Raising a lower bound a few operators at a time: one Si–H σ bond and one Si–Si σ bond of disilane with its H3–Si1–Si2–H6 dihedral at 30°

Disilane (H₆Si₂, SMILES [SiH3][SiH3], with its heavy atoms numbered from the left), turned about its Si1–Si2 bond so that the dihedral H3–Si1–Si2–H6 is 30° (from 60°). Bond lengths in Å: Si1–Si2 2.31; Si1–H3 1.47. We keep 4 electrons in 4 delocalized RHF/6-31G* orbitals, named by their main parts, and freeze the other 30. Filled in the mean field: 1 = σ(Si1–H3) + σ(Si1–Si2), 2 = σ(Si1–H3) − σ(Si1–Si2). Empty: 3 = σ*(Si1–Si2), 4 = σ*(Si1–H3).

Let a_p and b_p remove an up and a down electron from orbital p, and E_pq = a_p†a_q + b_p†b_q. Then H = Σ h_pq E_pq + ½ Σ (pq|rs) (E_pq E_rs − δ_qr E_ps) is defined by these rounded integrals, with h_pq = h_qp and (pq|rs) = (qp|rs) = (rs|pq). Any others are set to zero. That can drop small repulsion integrals, apart from their mean field, which we add to h. With that and the rounding, this H is only a model of the active space. Energies are in millihartree.
h11 = −1707, h22 = −1528, h33 = −957, h44 = −992, h12 = −37, h13 = −96, h14 = −23, h23 = 52, h24 = 48, h34 = −63
(11|11) = 436, (11|22) = 398, (11|33) = 327, (11|44) = 404, (22|22) = 394, (22|33) = 327, (22|44) = 376, (33|33) = 342, (33|44) = 277, (44|44) = 464
(12|12) = 139, (13|13) = 42, (14|14) = 63, (23|23) = 47, (24|24) = 67, (34|34) = 18
(11|12) = 32, (11|13) = 36, (11|23) = −19, (11|24) = −32, (11|34) = 29, (22|12) = 5, (22|13) = 13, (22|14) = −15, (22|23) = −11, (22|24) = −21, (22|34) = 12, (33|12) = −61, (33|13) = 13, (33|14) = 25, (33|23) = 12, (33|24) = 20, (33|34) = 3, (44|12) = 100, (44|13) = 31, (44|14) = −40, (44|23) = −49, (44|24) = −55, (44|34) = 21
(12|13) = 3, (12|14) = −37, (12|23) = −34, (12|24) = −53, (12|34) = 15, (13|14) = 19, (13|23) = −30, (13|24) = 10, (13|34) = 8, (14|23) = 4, (14|24) = 50, (23|34) = 2, (24|34) = −20

E₀ is the lowest energy of this finite-basis H for 4 electrons with total spin 0. ⟨H⟩ is linear in the moments γ_pq = ⟨E_pq⟩ and Γ(pq|rs) = ⟨E_pq E_rs⟩ − δ_qr γ_ps, the spin-free one- and two-electron reduced density matrices (RDMs). As H is real, we can take the state to be real, with γ_pq = γ_qp and Γ(pq|rs) = Γ(rs|pq) = Γ(qp|sr). Minimizing ⟨H⟩ over all values of the moments that meet a chosen set of necessary conditions is a semidefinite program, and gives a lower bound (the variational 2-RDM method, or bootstrap).

Our operators are the excitations E_pq, the triplet excitations M_pq = √6 b_p†a_q, the singlet pairs S_pq = b_q a_p + b_p a_q, the triplet pairs T_pq = √6 a_q a_p, the hole pairs S† and T†, and c_p = √2 a_p and c†. The square roots only clear fractions. Averaging a state over all directions of its spin leaves γ and Γ unchanged, so we always do so, for trial states too. Then γ and Γ determine the averages of our operators' products. Normal ordering gives
⟨E_pq†E_rs⟩ = δ_pr γ_qs + Γ(qp|rs)
⟨M_pq†M_rs⟩ = 3δ_pr γ_qs − Γ(qp|rs) − 2Γ(qs|rp)
⟨S_pq†S_rs⟩ = Γ(pr|qs) + Γ(ps|qr)
⟨T_pq†T_rs⟩ = Γ(pr|qs) − Γ(ps|qr)
For holes, add 2δ_pq w_rs + 2δ_rs w_pq − δ_ps w_rq − δ_rq w_ps to each Γ(pq|rs), where w = δ − γ.

The N-representability conditions that we impose are:
- Sum rules, two for the number of electrons and one for the total spin: Σ γ_pp = 4, Σ_r Γ(pq|rr) = 3γ_pq and Σ_r Γ(pr|rq) = 0.
- Box bounds: 0 ≤ γ_pp ≤ 2, 0 ≤ Γ(pp|qq) ≤ 4, and any other γ is within ±1 and Γ within ±2.
- ⟨A†A⟩ ≥ 0 for each single operator A above.
- The square O†O has ⟨O†O⟩ ≥ 0 for every real combination O of the operators in a chosen basis, so that their moment matrix ⟨A†B⟩ is positive semidefinite. It has a block for each type of operator, and the constant 1 counts as type E. Complete blocks give the P (S, T), Q (S†, T†) and G (E, M) conditions.

This H is small enough to diagonalize, so we do that first. To make a trial state, we take the main kets of the exact lowest state, and optimize and round their amplitudes. This trial state, which we don't normalize, gives an upper bound. In its kets, pq creates the singlet pair a_p†b_q† + a_q†b_p†, and pp creates a_p†b_p†.
ψ = 500|11 22⟩ − 27|11 44⟩ − 24|11 33⟩ + 21|12 44⟩ − 21|22 44⟩ − 17|22 33⟩ − 15|12 33⟩ − 8|22 34⟩ + 3|12 34⟩ + 3|33 44⟩
Its energy is U ≈ −4342.690, and its correlation energy, counted from its first ket, is 16.7. The orbitals hold 1.99, 1.98, 0.01 and 0.02 electrons. By the gap we mean U minus the lower bound, and by a gain or loss a rise or fall of the lower bound. We also solve with complete blocks beforehand, and use that bound and E₀ to judge our progress and decide when to stop.

We start from 25 operators, and add 12 by a quick search that, after each solve, takes the candidate with the highest estimated gain per operator. That gives this basis:
Complete blocks: c, c†
Block E: 1, E11, E12, E22, E33, E43, E44
Block M: all but M21, M31, M32 and M42
Block S: S11, S12, S22, S33, S44
Block S†: S11†, S22†, S23†, S33†, S44†
The bound is then −4375.0.

At each step we look for single operators or small groups that would rule out the current minimizer, and shortlist them, mainly by cheap estimates that use ψ. We try each candidate by solving again, and keep the one that raises the bound most per operator. Those that we show or work through are picked afterwards: the winner, and a sample that favours large gains and violations. Choices are made before rounding, and ties or very near ties are broken arbitrarily. Gains, losses and computed bounds follow from the rounded gaps, so a very small gain or loss shows as zero. Moments, matrix entries, weights and other diagnostics are each rounded from unrounded values, so they can disagree in the last digits, or show as zero when small. Numbers are computed in floating point unless they are called proved. Proved bounds are rounded outwards, and the windows between them come from the printed numbers, as do percentages. By the minimizer we mean the optimal moments, taken near their analytic centre if they aren't unique.

The dual solution is a certificate: it writes ⟨H⟩ as the bound plus nonnegative terms, such as weighted squares. A term's slack is its value in ψ, so the slacks add up to the gap and show where the bound, or ψ, falls short. In a tight certificate, an operator's square can therefore have a large weight only if the operator nearly annihilates ψ. A certificate's split into squares isn't unique, so squares that we quote in different places can come from different splits. In tables, O combines the new operators, and perhaps some already in the basis, so that its square has a negative average at the minimizer.

Step 1. The gap is 32.3. We try 30 candidates, and show 8.
Slack in each block or other part of the certificate, leaving out any that rounds to zero: box bounds 4.0, E 0.5, M 21.6, S 5.2, S† 1.0.
The off-diagonal moments that lower the minimizer's energy most, relative to ψ, are Γ(13|24) = −1.24 (−0.01 in ψ; coefficient 20 in ⟨H⟩, counting every term with this moment), γ13 = 0.12 (0.00 in ψ; coefficient −192 in ⟨H⟩) and Γ(12|14) = 0.30 (0.00 in ψ; coefficient −74 in ⟨H⟩).
add | O | ⟨O†O⟩ | in ψ | gain
E14, E21 | E14 − E21 | −0.53 | 0.029 | 16.2
M21 | M14 + M21 | −1.6 | 0.05 | 16.7
M31 | M24 + 0.4 M31 | −1.2 | 1.0 | 6.1
M42 | M13 + 0.4 M42 | −1.2 | 1.0 | 4.3
S23 | S23 + 0.8 S33 − 0.8 S44 − 0.3 S12 | −0.086 | 0.073 | 1.1
S24 | S24 − 0.2 S11 | −0.058 | 0.17 | 7.8
S24† | S24† − 0.9 S11† | −1.0 | 0.02 | 15.1
T12, T34 | T34 + 0.5 T12 | −1.8 | 1.5 | 3.7
We keep M21. Since M21 puts an electron into the nearly full orbital 2, it nearly annihilates ψ, and its square averages to only 0.031 there. The new certificate has M21 in the square of M44 − 0.71 M21 − 0.63 M14 + 0.57 M11 + …, with weight 31, and its cross terms with M21 supply 44 of the coefficient 200 of Γ(12|44) in ⟨H⟩.

Step 2. The gap is 15.59. We try 28 candidates, and show 11.
Slack by part: box bounds 4.0, E 0.6, M 7.8, S 2.9, S† 0.3.
Terms with most slack, taking at most one from each block: 2.0(2 − Γ(14|23)) has 4.0; the square of M13 + 0.65 M23 + 0.5 M22 − 0.14 M41 + … with weight 47 has 3.8.
(a) The minimizer has Γ(14|23) = 2 (−0.01 in ψ; coefficient 8 in ⟨H⟩), γ11 = 1.97, γ44 = 0.03, Γ(11|33) = 0.02, Γ(13|24) = −1.12, Γ(13|31) = −0.01, Γ(22|44) = 0.01 and Γ(24|42) = 0.00. For O = M24 + 0.4 M31,
⟨O†O⟩ = [3γ44 − 2Γ(22|44) − Γ(24|42)] + 0.16[3γ11 − 2Γ(11|33) − Γ(13|31)] − 0.8[Γ(13|24) + 2Γ(14|23)] = 0.07 + 0.94 − 2.30 = −1.29, against 1.0 in ψ.
Adding M31 gains 5.89.
(b) The minimizer has γ33 = 0.04, Γ(14|41) = −0.01 and Γ(23|32) = −0.01. For O = E23 − 0.6 E41,
⟨O†O⟩ = [γ33 + Γ(23|32)] + 0.36[γ11 + Γ(14|41)] − 1.2Γ(14|23) = 0.03 + 0.71 − 2.40 = −1.66, against 0.73 in ψ.
Adding E23 and E41 gains 3.85, and separately they gain 0.30 and 0.11.
(c) The minimizer has Γ(14|23) = 2 (−0.01 in ψ; coefficient 8 in ⟨H⟩) and Γ(13|24) = −1.12 (−0.01 in ψ; coefficient 20 in ⟨H⟩). For A = T12† and B = T34†,
⟨A†A⟩ = 6 − 3γ11 − 3γ22 + Γ(11|22) − Γ(12|21) = 0.05
⟨A†B⟩ = Γ(13|24) − Γ(14|23) = −3.12, ⟨B†B⟩ = 6 − 3γ33 − 3γ44 + Γ(33|44) − Γ(34|43) = 5.85
So O = A + 0.4B has ⟨O†O⟩ = −1.5, against 0.95 in ψ.
Adding T12† and T34† gains 3.41.
Gains from other candidates: E14 and E32 → 3.90; E34 → 0.61; M42 → 5.17; S34 → 3.56; S12† → 1.96; S12† and S34† → 5.49; S34† → 0.23; T12 and T34 → 3.41.
We keep M31.

Step 3. The gap is 9.70. We try 28 candidates, and show 9.
Slack by part: E 0.6, M 6.8, S 1.9, S† 0.4.
Terms with most slack: the square of M23 + 0.73 M13 + 0.53 M22 + 0.47 M44 + … with weight 40 has 3.0; the square of S33 − 0.54 S44 − 0.2 S12 + 0.03 S22 + … with weight 92 has 1.6.
(a) The minimizer has Γ(13|24) = −0.22 (−0.01 in ψ; coefficient 20 in ⟨H⟩) and Γ(14|22) = −0.04 (0.00 in ψ; coefficient −30 in ⟨H⟩). For A = M22, B = M13, C = M14 and D = M32,
⟨A†A⟩ = 3γ22 − 3Γ(22|22) = 0.001
⟨A†B⟩ = −2Γ(12|23) − Γ(13|22) = 0.001, ⟨B†B⟩ = 3γ33 − 2Γ(11|33) − Γ(13|31) = 0.060
⟨A†C⟩ = −2Γ(12|24) − Γ(14|22) = −0.003, ⟨B†C⟩ = 3γ34 − 2Γ(11|34) − Γ(13|41) = 0.019, ⟨C†C⟩ = 3γ44 − 2Γ(11|44) − Γ(14|41) = 0.059
⟨A†D⟩ = −3Γ(22|23) = −0.21, ⟨B†D⟩ = −3Γ(13|23) = −0.39, ⟨C†D⟩ = −2Γ(13|24) − Γ(14|23) = 0.38, ⟨D†D⟩ = 3γ22 − 2Γ(22|33) − Γ(23|32) = 5.89
So O = A + 0.8B − 0.8C + 0.1D has ⟨O†O⟩ = −0.047, against 0.055 in ψ.
Adding M32 gains 0.74.
(b) The minimizer has Γ(11|22) = 3.918 (3.950 in ψ) and Γ(13|23) = 0.13 (0.06 in ψ; coefficient −60 in ⟨H⟩). For A = S12†, B = S33† and C = S44†,
⟨A†A⟩ = 2 − γ11 − γ22 + Γ(11|22) + Γ(12|21) = 0.017
⟨A†B⟩ = 2Γ(13|23) = 0.26, ⟨B†B⟩ = 4 − 4γ33 + 2Γ(33|33) = 3.94
⟨A†C⟩ = 2Γ(14|24) = −0.23, ⟨B†C⟩ = 2Γ(34|34) = 0.00, ⟨C†C⟩ = 4 − 4γ44 + 2Γ(44|44) = 3.95
So O = A − 0.07B + 0.06C has ⟨O†O⟩ = −0.013, against 0.0079 in ψ.
Adding S12† gains 1.21.
Gains from other candidates: E24 → 0.43; M42 → 1.78; S13 → 0.09; S23 → 0.72; S34 → 0.92; S13† → 0.24; S14† → 0.13.
We keep M42. To see why M24 and M42 go together, note that M24|11 44⟩ = −M42|11 22⟩. These kets have amplitudes −27 and 500 in ψ, so they cancel in M24 − 0.054 M42. Its square averages to 0.011 in ψ, against 0.028 for M24 alone. The new certificate has M42 in the square of M14 + 0.79 M24 + 0.4 M44 − 0.1 M42 + …, with weight 45, and its cross terms with M42 supply 21 of the coefficient 67 of Γ(24|24) in ⟨H⟩.

Step 4. The gap is 7.92. We try 25 candidates, and show 8.
Off the diagonal, the energy is lowered most by Γ(13|24) = −0.30 (−0.01 in ψ; coefficient 20 in ⟨H⟩), Γ(13|23) = 0.12 (0.06 in ψ; coefficient −60 in ⟨H⟩), Γ(13|14) = −0.09 (−0.03 in ψ; coefficient 38 in ⟨H⟩) and Γ(14|24) = −0.104 (−0.083 in ψ; coefficient 100 in ⟨H⟩).
The minimizer has Γ(13|24) = −0.304 (−0.01 in ψ; coefficient 20 in ⟨H⟩), γ11 = 1.98, γ44 = 0.023, Γ(13|31) = −0.01 and Γ(24|42) = −0.005. For O = E24 + 0.2 E31,
⟨O†O⟩ = [γ44 + Γ(24|42)] + 0.04[γ11 + Γ(13|31)] + 0.4Γ(13|24) = 0.018 + 0.079 − 0.122 = −0.025, against 0.084 in ψ.
Adding E24 and E31 gains 0.66, and separately they gain 0.08 and 0.00.
Other candidates:
add | O | ⟨O†O⟩ | in ψ | gain
M32 | M14 + M23 − 0.1 M32 − 0.1 M41 | −0.039 | 0.040 | 1.11
S34 | S34 − 0.8 S33 + 0.7 S44 + 0.2 S12 | −0.039 | 0.014 | 0.71
S12† | S12† − 0.06 S33† + 0.05 S44† | −0.012 | 0.0041 | 0.90
S12†, S13†, S34† | S12† + 0.4 S13† − 0.4 S22† − 0.1 S33† + 0.1 S34† | −0.030 | 0.028 | 1.71
S12†, S34† | S12† + 0.1 S34† − 0.06 S33† + 0.05 S44† | −0.019 | 0.019 | 1.55
S14† | S23† + 0.9 S14† | −0.0029 | 0.0088 | 0.01
S34† | S11† + 0.7 S22† + 0.1 S33† + 0.08 S44† + 0.07 S34† | −0.0059 | 0.0071 | 0.17
We keep M32.

Step 5. The gap is 6.81. We try 27 candidates.
Slack by part: E 0.8, M 5.0, S 0.8, S† 0.2.
Terms with most slack: the square of M23 − 0.96 M14 + 0.47 M11 + 0.26 M44 + … with weight 30 has 2.1; the square of E12 − 0.74 E33 + 0.46 E44 + 0.67 + … with weight 124 has 0.8.
As a check, we then solve for each operator not yet in block E, with these gains: E13 → 0.00; E14 → 0.00; E21 → 0.91; E23 → 0.17; E24 → 0.18; E31 → 0.00; E32 → 0.00; E34 → 0.09; E41 → 0.00; E42 → 0.01.
And for each not yet in block S: S13 → 0.09; S14 → 0.17; S23 → 0.13; S24 → 0.05; S34 → 0.22.
And for each not yet in block S†: S12† → 0.77; S13† → 0.46; S14† → 0.13; S24† → 0.03; S34† → 0.11.
The best of these is also the best of our candidates. We keep E21. Since E21 puts an electron into the nearly full orbital 2, it nearly annihilates ψ, and its square averages to only 0.021 there. The new certificate has E21 in the square of E12 − 0.99 E33 + 0.73 E21 + 0.92 + …, with weight 80, and its cross terms with E21 supply −116 of the coefficient −122 of Γ(12|33) in ⟨H⟩.

Step 6. The gap is 5.90. We try 22 candidates, and show 7.
(a) The minimizer has Γ(13|24) = −0.29 (−0.01 in ψ; coefficient 20 in ⟨H⟩). For A = E24, B = E13, C = E31 and D = E42,
⟨A†A⟩ = γ44 + Γ(24|42) = 0.019
⟨A†B⟩ = Γ(13|42) = −0.001, ⟨B†B⟩ = γ33 + Γ(13|31) = 0.02
⟨A†C⟩ = Γ(13|24) = −0.29, ⟨B†C⟩ = Γ(13|13) = −0.09, ⟨C†C⟩ = γ11 + Γ(13|31) = 1.98
⟨A†D⟩ = Γ(24|24) = −0.13, ⟨B†D⟩ = Γ(13|24) = −0.29, ⟨C†D⟩ = Γ(13|42) = 0.00, ⟨D†D⟩ = γ22 + Γ(24|42) = 1.98
So O = A + 0.9B + 0.2C + 0.2D has ⟨O†O⟩ = −0.11, against 0.10 in ψ.
Adding E13, E24, E31 and E42 gains 1.39.
(b) The minimizer has Γ(13|24) = −0.29 (−0.01 in ψ; coefficient 20 in ⟨H⟩), γ11 = 1.98, γ22 = 1.98, γ44 = 0.020, Γ(13|31) = 0.00, Γ(13|42) = 0.00, Γ(24|24) = −0.13 and Γ(24|42) = −0.001. For O = E24 + 0.1 E31 + 0.06 E42,
⟨O†O⟩ = [γ44 + Γ(24|42)] + 0.01[γ11 + Γ(13|31)] + 0.0036[γ22 + Γ(24|42)] + 0.2Γ(13|24) + 0.12Γ(24|24) + 0.012Γ(13|42) = 0.019 + 0.020 + 0.007 − 0.058 − 0.016 + 0.000 = −0.028, against 0.021 in ψ.
Adding E24, E31 and E42 gains 1.00, and separately they gain 0.01, 0.00 and 0.00.
Gains from other candidates: E13, E24 and E42 → 0.78; E13 and E42 → 0.45; E24 and E31 → 0.52; S34 → 0.03; S12† and S34† → 0.05.
We keep E13, E24, E31 and E42.

Step 7. The gap is 4.51. We try 23 candidates, and show 10.
Terms with most slack: the square of M14 − 0.91 M11 + 0.57 M13 + 0.52 M22 + … with weight 24 has 1.2; the square of E24 − 0.65 E21 − 0.58 E43 − 0.7 + … with weight 36 has 0.8.
(a) The minimizer has Γ(13|24) = −0.14 (−0.01 in ψ; coefficient 20 in ⟨H⟩). For A = E24, B = E31, C = E42 and D = E41,
⟨A†A⟩ = γ44 + Γ(24|42) = 0.0191
⟨A†B⟩ = Γ(13|24) = −0.1364, ⟨B†B⟩ = γ11 + Γ(13|31) = 1.98
⟨A†C⟩ = Γ(24|24) = −0.119, ⟨B†C⟩ = Γ(13|42) = 0.01, ⟨C†C⟩ = γ22 + Γ(24|42) = 1.97
⟨A†D⟩ = Γ(14|24) = −0.093, ⟨B†D⟩ = Γ(13|41) = 0.00, ⟨C†D⟩ = γ12 + Γ(14|42) = 0.00, ⟨D†D⟩ = γ11 + Γ(14|41) = 1.97
So O = A + 0.07B + 0.06C + 0.05D has ⟨O†O⟩ = −0.0018, against 0.0084 in ψ.
Adding E41 gains 0.46.
(b) The minimizer has γ33 = 0.021 (0.011 in ψ) and Γ(13|42) = 0.011 (0.002 in ψ; coefficient 20 in ⟨H⟩). For A = S13†, B = S23† and C = S14†,
⟨A†A⟩ = 2 − γ11 − γ33 + Γ(11|33) + Γ(13|31) = 0.007
⟨A†B⟩ = −γ12 + Γ(12|33) + Γ(13|32) = 0.010, ⟨B†B⟩ = 2 − γ22 − γ33 + Γ(22|33) + Γ(23|32) = 0.006
⟨A†C⟩ = −γ34 + Γ(11|34) + Γ(13|41) = −0.006, ⟨B†C⟩ = Γ(12|43) + Γ(13|42) = 0.001, ⟨C†C⟩ = 2 − γ11 − γ44 + Γ(11|44) + Γ(14|41) = 0.003
So O = A − 0.9B + 0.8C has ⟨O†O⟩ = −0.015, against 0.0027 in ψ.
Adding S13† and S14† gains 0.92, and separately they gain 0.42 and 0.09.
Gains from other candidates: E14 → 1.02; E14 and E41 → 2.61; E23, E32 and E41 → 2.54; E23 and E41 → 1.43; S23 → 0.39; S34 → 0.10; S13†, S14† and S24† → 1.33; S34† → 0.08.
We keep E14 and E41. Note that E14|22 44⟩ = E41|11 22⟩. These kets have amplitudes −21 and 500 in ψ, so they cancel in E14 + 0.042 E41. Its square averages to 0.0041 in ψ, against 0.0076 for E14 alone.

Step 8. The gap is 1.904. We try 22 candidates, and show 8.
Off the diagonal, the energy is lowered most by Γ(24|24) = −0.127 (−0.107 in ψ; coefficient 67 in ⟨H⟩), Γ(13|14) = −0.064 (−0.032 in ψ; coefficient 38 in ⟨H⟩), γ13 = 0.006 (0.000 in ψ; coefficient −192 in ⟨H⟩) and Γ(23|23) = −0.117 (−0.095 in ψ; coefficient 47 in ⟨H⟩).
add | O | ⟨O†O⟩ | in ψ | gain
E23 | E14 + 0.7 E24 + 0.4 E23 + 0.07 E41 + 0.07 E42 + 0.03 E31 | −0.0016 | 0.0025 | 0.064
E34 | E12 + 0.7 E34 − 0.5 E33 − 0.5 E43 + 0.5 E44 | −0.011 | 0.0054 | 0.660
S13 | S44 + 0.23 S13 + 0.07 S12 + 0.06 S22 + 0.048 S11 | −0.00031 | 0.0010 | 0.010
S23 | S33 − 0.9 S44 + 0.5 S23 − 0.12 S12 | −0.0018 | 0.0017 | 0.017
S12† | S12† − 0.03 S33† + 0.03 S44† | −0.0021 | 0.00086 | 0.233
S13†, S14†, S24† | S13† + S14† + 0.7 S24† | −0.0078 | 0.0035 | 0.254
S34† | S11† + 0.8 S22† + 0.1 S33† + 0.1 S44† + 0.06 S34† | −0.0045 | 0.0055 | 0.053
T13†, T14†, T23† | T13† + 0.7 T14† − 0.4 T23† | −0.0087 | 0.0076 | 0.116
We keep E34, which moves an electron from σ*(Si1–H3) to σ*(Si1–Si2). The new certificate has E34 in the square of E12 − 0.7 E33 + 0.58 E44 + 0.37 E34 + 0.33 + …, with weight 159, and its cross terms with E34 supply −44 of the coefficient −126 of γ34 in ⟨H⟩.

Step 9. The gap is 1.244. We try 22 candidates, and show 9.
Slack by part: E 0.50, M 0.62, S 0.07, S† 0.05.
(a) For A = S12†, B = S44† and C = S33†,
⟨A†A⟩ = 2 − γ11 − γ22 + Γ(11|22) + Γ(12|21) = 0.0067
⟨A†B⟩ = 2Γ(14|24) = −0.143, ⟨B†B⟩ = 4 − 4γ44 + 2Γ(44|44) = 3.96
⟨A†C⟩ = 2Γ(13|23) = 0.113, ⟨B†C⟩ = 2Γ(34|34) = 0.01, ⟨C†C⟩ = 4 − 4γ33 + 2Γ(33|33) = 3.97
So O = A + 0.04B − 0.03C has ⟨O†O⟩ = −0.0016, against 0.00030 in ψ.
Adding S12† gains 0.154.
(b) The minimizer has Γ(13|43) = −0.0030 (0.0000 in ψ; coefficient 16 in ⟨H⟩) and Γ(23|43) = −0.0026 (0.0000 in ψ; coefficient 4 in ⟨H⟩). For A = S24, B = S14, C = S33 and D = S22,
⟨A†A⟩ = Γ(22|44) + Γ(24|42) = 0.0060
⟨A†B⟩ = Γ(12|44) + Γ(14|42) = −0.0061, ⟨B†B⟩ = Γ(11|44) + Γ(14|41) = 0.0076
⟨A†C⟩ = 2Γ(23|43) = −0.0053, ⟨B†C⟩ = 2Γ(13|43) = −0.0060, ⟨C†C⟩ = 2Γ(33|33) = 0.026
⟨A†D⟩ = 2Γ(22|24) = 0.003, ⟨B†D⟩ = 2Γ(12|42) = 0.001, ⟨C†D⟩ = 2Γ(23|23) = −0.21, ⟨D†D⟩ = 2Γ(22|22) = 3.97
So O = A + 0.9B + 0.6C + 0.03D has ⟨O†O⟩ = −0.0061, against 0.0046 in ψ.
Adding S14 and S24 gains 0.063, and separately they gain 0.044 and 0.048.
Gains from other candidates: S13 → 0.028; S23 → 0.041; S24 → 0.048; S34 → 0.021; S13† and S24† → 0.109; T14, T23 and T24 → 0.099; T13†, T14† and T23† → 0.099.
We keep S12†. Note that S12†|12 33⟩ = −S33†|11 22⟩. These kets have amplitudes −15 and 500 in ψ, so they cancel in S12† − 0.03 S33†. Its square averages to 0.0073 in ψ, against 0.011 for S12† alone. The new certificate has S12† in the square of S12† − 0.45 S22† − 0.39 S11† − 0.07 S33† + …, with weight 131, and its cross terms with S12† supply −36 of the coefficient −60 of Γ(13|23) in ⟨H⟩.

Step 10. The gap is 1.090. We try 22 candidates, and show 10.
Off the diagonal, the energy is lowered most by Γ(13|13) = −0.089 (−0.068 in ψ; coefficient 42 in ⟨H⟩), Γ(14|14) = −0.097 (−0.083 in ψ; coefficient 63 in ⟨H⟩), Γ(24|24) = −0.118 (−0.107 in ψ; coefficient 67 in ⟨H⟩) and Γ(12|21) = −1.972 (−1.967 in ψ; coefficient 139 in ⟨H⟩).
add | O | ⟨O†O⟩ | in ψ | gain
E23 | E24 + 0.7 E14 + 0.6 E23 + 0.08 E42 + 0.07 E41 | −0.0010 | 0.0023 | 0.080
S14 | S33 − 0.8 S44 + 0.6 S14 − 0.1 S12 | −0.0039 | 0.0049 | 0.049
S14, S24 | S33 + 0.9 S14 + 0.9 S24 − 0.7 S44 − 0.1 S12 | −0.017 | 0.0017 | 0.084
S23 | S33 − 0.9 S44 + 0.7 S23 − 0.13 S12 | −0.0025 | 0.0024 | 0.020
S34 | S33 + 0.7 S44 + 0.5 S34 + 0.09 S11 + 0.09 S22 | −0.00094 | 0.0016 | 0.015
S13† | S13† − 0.9 S23† + 0.7 S12† + 0.4 S11† + 0.05 S44† | −0.0029 | 0.0016 | 0.018
S24† | S12† − 0.35 S22† − 0.3 S11† − 0.3 S24† − 0.06 S33† | −0.00039 | 0.0011 | 0.004
S34† | S11† + 0.9 S22† + 0.1 S44† + 0.09 S33† + 0.03 S34† | −0.0014 | 0.0011 | 0.038
T13, T23, T24 | T23 − 0.6 T13 − 0.6 T24 | −0.0059 | 0.0027 | 0.045
T14, T23, T24 | T24 + 0.6 T14 − 0.6 T23 | −0.0073 | 0.0043 | 0.075
We keep E23. The new certificate has E23 in the square of E24 + 0.54 E14 + 0.46 E13 + 0.32 E23 + …, with weight 38.

Steps 11 to 13, showing only what we keep:
step | gap | add | O | ⟨O†O⟩ | in ψ | gain
11 | 1.010 | S13†, S14† | S13† + 0.8 S14† − 0.8 S23† | −0.0051 | 0.0024 | 0.182
12 | 0.828 | E32 | E23 − 0.8 E14 − 0.05 E31 + 0.05 E32 − 0.05 E41 − 0.04 E42 | −0.0022 | 0.0014 | 0.095
13 | 0.733 | S24† | S13† + S24† + 0.9 S14† − 0.8 S23† | −0.0077 | 0.0010 | 0.110

With 18 operators added, the bound is −4343.313 and the gap is 0.623. We stop here, because little is left to gain in this way.

Gains from completing one block: S → 0.053; S† → 0.009; T → 0.094; T† → 0.094.
Completing every block, which gives all of P, Q and G, would leave a gap of 0.420. Adding the T1 and T2 conditions as well, ⟨O†O + OO†⟩ ≥ 0 for every cubic O, would leave 0.048.

Call an orbital full if it holds over 1.5 electrons in ψ, empty if under 0.5, and otherwise half-full. This is what the bound loses when a whole class of operators is taken out of the basis, leaving aside the constant and any linear operators:
block | takes electrons from | puts them into | operators | loss
E | full | full | 4 | 3.78
E | empty | full | 4 | 5.23
E | full | empty | 4 | 5.23
E | empty | empty | 4 | 3.79
M | full | full | 4 | 0.162
M | empty | full | 4 | 1.702
M | full | empty | 4 | 1.659
M | empty | empty | 4 | 0.248
S | full, full | – | 3 | 0.423
S | empty, empty | – | 2 | 0.423
S† | – | full, full | 3 | 0.411
S† | – | empty, full | 4 | 0.320
S† | – | empty, empty | 2 | 0.412

The sum-of-squares certificate for the conditions that we chose, rounded to rational numbers and verified in exact arithmetic, proves E₀ ≥ −4343.313. These are some of its main squares:
weight | operator | slack
170 | E24 + 0.74 E14 + 0.26 E23 + 0.25 E13 + … | 0.07
152 | E12 − 0.74 E33 + 0.56 E44 + 0.44 E34 + … | 0.16
98 | E23 − 0.53 E14 − 0.45 E13 − 0.2 E43 + … | 0.07
93 | S12† − 0.61 S22† − 0.59 S11† − 0.16 S13† + … | 0.05
52 | S33 + 0.27 S44 + 0.06 S22 + 0.05 S11 + … | 0.02
47 | M14 + 0.92 M24 + 0.35 M13 + 0.17 M12 + … | 0.02
Note that S33|11 33⟩ = S22|11 22⟩. These kets have amplitudes −24 and 500 in ψ, so they cancel in S33 + 0.048 S22. Its square averages to 0.012 in ψ, against 0.021 for S33 alone.

With the trial state, we have proved −4343.313 ≤ E₀ ≤ −4342.690, a window of 0.623, or 3.7% of ψ's correlation energy. Our earlier diagonalization gave E₀ ≈ −4342.738, so the lower bound is off by 0.575 and the upper by 0.048.